An off-centre donor in a flat parabolic dot and a perpendicular magnetic field

The confinement has ω_x = 2 and ω_y = 2, and B = 1 lies along z. In effective atomic units and without spin, H = ½(p + A)² + 2(x − 2)² + 2y² − 1/r, with A = (−½y, ½x). Enclose E, the lowest level, in the 2D continuum.

Bounds, including intermediate ones, are rounded outwards (lower ones down, upper ones up). Gaps and percentages come from the printed numbers.

Expanded, H = H₀ − 1/r with H₀ = ½p² + 2.125r² − 8x + ½L_z + 8. Its normal modes have Ω⁴ − 9Ω² + 16 = 0, or Ω = 1.562 and 2.562. So its spectrum starts at E₀ ≈ 2.062.

By the diamagnetic inequality, 0.425(p + A)² − 1/r ≥ −2/0.85. The rest of H is at least 0.7782, so E ≥ −1.5748. Giving 0.3p² to the attraction puts its level n = 1/2 at −2/0.6. Then H₀ − 0.3p² has Ω⁴ − 3.9Ω² + 2.1025 = 0, or Ω = 0.80384 and 1.8038; and a classical minimum of −24/29, so it's at least 0.4762. Together, E ≥ −2.8572. From above, the trial function e^(−λr) with n, m = 1/2, 0 has ⟨H⟩ = 0.5λ² − 2λ + 8 + 3.1875/λ², and λ = 2.4 gives E ≤ 6.6334.

To prove E ≥ ε, show that H − ε has no negative eigenvalue. For a share t of the kinetic energy, write H − ε = [t(p² + λ²)/2 − 1/r] + W. The bracket is diagonal in the Sturmians, which are Coulomb functions with the common exponent λ and ⟨1/r⟩ = 1. Its entries are tλn − 1, with n = radial nodes + |m| + ½, so only the first few are negative. If W ≥ 0, then W ≥ WP(PWP)⁻¹PW for any projector P (Aronszajn), and with P on a few Sturmians that leaves a finite matrix. For one function φ, with w = ⟨s, Wφ⟩ on each Sturmian s, the determinant changes sign, so that one negative eigenvalue is lifted, if ⟨φ, Wφ⟩ + Σw²/(tλn − 1) < 0. Sturmians left out of a table have w = 0.

Take t = 0.22, λ = 3.5 and ε = 0.3. Then H₀ − 0.11p² has Ω⁴ − 7.13Ω² + 9.394 = 0, or Ω = 1.3207 and 2.3207; and a classical minimum of −88/613, so it's at least 1.6771. That is at least ε + tλ²/2 = 1.6475, so W ≥ 0. For the single Sturmian φ with n, m = 1/2, 0, which L_z annihilates,
  Wφ = [1.365/r + 1.575 + 2.125r² − 8x]φ.
The table has each operator's element between s and φ at λ = 1. By scaling, w is their sum with the weights 1.575/3.5 = 0.45, 2.125/3.5³ ≈ 0.049563 and −8/3.5² ≈ −0.65306, plus 1.365 for s = φ.
s (n, m) | overlap | r² | x | w | tλn − 1 | w²/(tλn − 1)
1/2, 0 | 1/2 | 3/4 | 0 | 1.627 | −0.615 | −4.304
3/2, 0 | −1/2 | −9/4 | 0 | −0.3365 | 0.155 | 0.7305
3/2, 1 | 0 | 0 | 3√2/8 | −0.3463 | 0.155 | 0.7737
3/2, −1 | 0 | 0 | 3√2/8 | −0.3463 | 0.155 | 0.7737
5/2, 0 | 0 | 9/4 | 0 | 0.1115 | 0.925 | 0.013
5/2, 1 | 0 | 0 | −√6/8 | 0.2000 | 0.925 | 0.04324
5/2, −1 | 0 | 0 | −√6/8 | 0.2000 | 0.925 | 0.04324
7/2, 0 | 0 | −3/4 | 0 | −0.03717 | 1.695 | 8.2e-4
The last column and ⟨φ, Wφ⟩ = 1.627 add up to −0.30 < 0. That lifts the bracket's only negative entry, so E ≥ 0.3.

Now P takes all Sturmians with n ≤ N. The upper bound is Rayleigh–Ritz's in the same shells, with its own λ, and both are checked in interval arithmetic.
N | functions | λ | t | lower | upper | gap/binding | seconds, given λ
1/2 | 1 | 3.5 | 0.22 | 0.3 | 6.7 | 12 | 0.01
3/2 | 4 | 3 | 0.153 | 1.11 | 4.6 | 6.6 | 0.02
5/2 | 9 | 3 | 0.113 | 1.36 | 3.2 | 3.5 | 0.02
9/2 | 25 | 3 | 0.094 | 1.487 | 2.02 | 1.0 | 0.02
13/2 | 49 | 4 | 0.0567 | 1.518 | 1.68 | 0.30 | 0.03
19/2 | 100 | 4 | 0.05563 | 1.5286 | 1.543 | 0.027 | 0.07
27/2 | 196 | 5 | 0.03782 | 1.529741 | 1.53001 | 5.1e-4 | 0.3
39/2 | 400 | 8 | 0.01585 | 1.529758 | 1.5297894 | 5.9e-5 | 1
51/2 | 676 | 6 | 0.027 | 1.5297891331 | 1.5297891427 | 1.8e-8 | 0.9
With E₀ ≈ 2.06155281281, the binding energy obeys 0.5317636701 ≤ E₀ − E ≤ 0.5317636798, and relative gaps use its lower end. The earlier lower bounds fall short of the best upper one by 584% (diamagnetic inequality), 825% (shared kinetic energy) and 231% (one-function projection). For a host like CdTe (mass 0.1, permittivity 10) the energy unit is 27.2 meV, so this level lies about 14.5 meV below E₀ at 23.5 T.

Perturbation theory from −2 adds 563/64 at first order, and −0.7012 (|m| = 0) and −5.25 (|m| = 1) at second order. Its total, 0.846, is below the best lower bound by 129% of the binding energy.

Keeping only the lowest angular momenta, at N = 27/2 and the same λ, with t searched afresh:
max abs(m) | its weight in ψ at N = 51/2 (uncertified) | lower | upper
0 | 0.1427 | 0.0 | 6.6
1 | 0.2675 | 0.90 | 4.4
2 | 0.2249 | 1.23 | 2.9
3 | 0.1646 | 1.40 | 2.20
4 | 0.1031 | 1.489 | 1.88

The best Ritz function's moments (uncertified), with the first trial's in brackets, are ⟨1/r⟩ ≈ 0.549 (4.80), ⟨x²⟩ ≈ 3.94 (0.130), ⟨y²⟩ ≈ 0.237 (0.130), ⟨x⟩ ≈ 1.92 (0) and ⟨L_z⟩ ≈ −1.84 (0).

Varying the offset, which leaves E₀ the same:
offset | binding at least | at most
0.2 | 3.42984 | 3.43017
1.2 | 1.45954 | 1.45962
2 | 0.53176 | 0.53177
2.6 | 0.39556 | 0.39560

The lowest level of H + gx is concave in g, and its slope is the mean ⟨x⟩. So the chords between lower bounds at ±g and E ≤ 1.5297891427 enclose that mean.
g | lower at g | lower at −g | mean ≥ | ≤
2 | 4.7102307496 | −2.8511230500 | 1.59 | 2.20
0.2 | 1.9077974904 | 1.1404367685 | 1.890 | 1.947
0.02 | 1.5681043179 | 1.4913605588 | 1.9157 | 1.9215